Casimir bounds for a Heisenberg magnet on a graph of five sites and eight bonds

Site i has spin sᵢ and spin vector Sᵢ (ħ = 1). Enclose the lowest eigenvalue E₀ of
  (a) H = S₁·S₂ + S₁·S₃ + S₂·S₃ + S₂·S₄ + S₂·S₅ + S₃·S₄ + S₃·S₅ + S₄·S₅, with all spins 1/2
  (b) H = 2S₁·S₂ + 2S₁·S₃ + 2S₂·S₃ + 3S₂·S₄ + 3S₂·S₅ + 3S₃·S₄ + 3S₃·S₅ + S₄·S₅, with spin 3/2 on site 1; 1/2 on sites 2, 3, 4 and 5

Bounds are rounded outwards (lower ones down, upper ones up). Percentages come from the rounded numbers as printed.

(a) Giving each term its own lowest eigenvalue, E₀ ≥ −6. Larger blocks can do better, and the addition of angular momenta solves some of them.

If the spins of two groups of sites add up to p ≥ q, the scalar product of their spin vectors is at least −q(p + 1). Allowing stars (a site with some of its neighbours), write H as the sum of the left sides in
  (1/2)S₁·(S₂ + S₃) ≥ −(1/2)·(1/2)·2 = −1/2
  (1/2)S₂·(S₁ + S₃ + S₄ + S₅) ≥ −(1/2)·(1/2)·3 = −3/4
  (1/2)S₃·(S₁ + S₂ + S₄ + S₅) ≥ −3/4
  (1/2)S₄·(S₂ + S₃ + S₅) ≥ −(1/2)·(1/2)·(5/2) = −5/8
  (1/2)S₅·(S₂ + S₃ + S₄) ≥ −5/8
The shared terms add up: 1/2 + 1/2 = 1 for S₁·S₂, S₁·S₃, S₂·S₃, S₂·S₄, S₂·S₅, S₃·S₄, S₃·S₅, S₄·S₅. So E₀ ≥ −13/4 = −3.25.

Over all pairs of a group with total spin S, Σ Sᵢ·Sⱼ = [S(S+1) − Σ sᵢ(sᵢ+1)]/2. Allowing fully connected groups, write H as the sum of the left sides in
  (1/3)S₂·(S₁ + S₄ + S₅) ≥ −(1/3)·(1/2)·(5/2) = −5/12
  (1/3)S₃·(S₁ + S₄ + S₅) ≥ −5/12
  (2/3)[S₁·S₂ + S₁·S₃ + S₂·S₃] ≥ (2/3)(3/4 − 3·(3/4))/2 = −1/2
  (1/3)[S₂·S₃ + S₂·S₄ + S₂·S₅ + S₃·S₄ + S₃·S₅ + S₄·S₅] ≥ (1/3)(0 − 4·(3/4))/2 = −1/2
  (1/3)[S₂·S₄ + S₂·S₅ + S₄·S₅] ≥ (1/3)(3/4 − 3·(3/4))/2 = −1/4
  (1/3)[S₃·S₄ + S₃·S₅ + S₄·S₅] ≥ −1/4
Here 1/3 + 2/3 = 1 for S₁·S₂, S₁·S₃; 1/3 + 1/3 + 1/3 = 1 for S₂·S₄, S₂·S₅, S₃·S₄, S₃·S₅, S₄·S₅; 2/3 + 1/3 = 1 for S₂·S₃. So E₀ ≥ −7/3 ≥ −2.3334. Allowing bipartite blocks (two groups with every bond between them) gains nothing.

For an upper bound, take the state with
  S₁ + S₄ + S₅ (spin 3/2) and S₂ + S₃ (spin 1) coupled to spin 1/2 up, with scalar product −5/2 and ⟨S₁ᶻ⟩ = ⟨S₄ᶻ⟩ = ⟨S₅ᶻ⟩ = 5/18, ⟨S₂ᶻ⟩ = ⟨S₃ᶻ⟩ = −1/6
In a group of sites at its largest spin p, Sᵢ acts as sᵢ/p times the group's spin, and an inner bond gives sᵢsⱼ. The moments follow from a rule: if spins p and q are coupled to total spin S with Sᶻ = S, the first has the mean z component [S(S+1) + p(p+1) − q(q+1)]/(2S + 2). This gives ⟨H⟩ = −5/12 − 5/12 + 1/4 − 5/12 − 5/12 − 5/12 − 5/12 + 1/4 = −2.

Hence −2.3334 ≤ E₀ ≤ −2, a gap of 17% of the trial energy's depth below the spectrum's mean (at 0). Numerically (uncertified) E₀ ≈ −2.0000, so the lower bound has all of the slack.

(b) Term by term, E₀ ≥ −65/4.

Allowing stars, write H as the sum of the left sides in
  2S₂·(S₁ + S₃ + S₄ + S₅) ≥ −2·(1/2)·4 = −4
  2S₃·(S₁ + S₄ + S₅) ≥ −2·(1/2)·(7/2) = −7/2
  S₄·(S₂ + S₃ + S₅) ≥ −(1/2)·(5/2) = −5/4
  S₅·(S₂ + S₃) ≥ −(1/2)·2 = −1
Here 2 + 1 = 3 for S₂·S₄, S₂·S₅, S₃·S₄, S₃·S₅. So E₀ ≥ −39/4 = −9.75.

Allowing fully connected groups, write H as the sum of the left sides in
  (5/3)S₂·(S₁ + S₄ + S₅) ≥ −(5/3)·(1/2)·(7/2) = −35/12
  (5/3)S₃·(S₁ + S₄ + S₅) ≥ −35/12
  (1/3)[S₁·S₂ + S₁·S₃ + S₂·S₃] ≥ (1/3)(3/4 − 15/4 − 2·(3/4))/2 = −3/4
  (1/3)[S₂·S₃ + S₂·S₄ + S₃·S₄] ≥ −1/4
  S₂·S₃ + S₂·S₄ + S₂·S₅ + S₃·S₄ + S₃·S₅ + S₄·S₅ ≥ (0 − 4·(3/4))/2 = −3/2
  (1/3)[S₂·S₃ + S₂·S₅ + S₃·S₅] ≥ −1/4
Here 5/3 + 1/3 = 2 for S₁·S₂, S₁·S₃; 5/3 + 1/3 + 1 = 3 for S₂·S₄, S₃·S₄; 5/3 + 1 + 1/3 = 3 for S₂·S₅, S₃·S₅; 1/3 + 1/3 + 1 + 1/3 = 2 for S₂·S₃. So E₀ ≥ −103/12 ≥ −8.5834. Allowing bipartite blocks gains nothing.

For an upper bound, take the state with
  S₁ + S₄ + S₅ (spin 5/2) and S₂ + S₃ (spin 1) coupled to spin 3/2 up, with scalar product −7/2 and ⟨S₁ᶻ⟩ = 63/50, ⟨S₂ᶻ⟩ = ⟨S₃ᶻ⟩ = −3/10, ⟨S₄ᶻ⟩ = ⟨S₅ᶻ⟩ = 21/50
This gives ⟨H⟩ = 2·(−21/20) + 2·(−21/20) + 2·(1/4) + 3·(−7/20) + 3·(−7/20) + 3·(−7/20) + 3·(−7/20) + 1/4 = −7.65.

Hence −8.5834 ≤ E₀ ≤ −7.65, a gap of 12% of the trial energy's depth below the spectrum's mean (at 0). Numerically E₀ ≈ −7.7390, so the lower bound has 90% of the slack.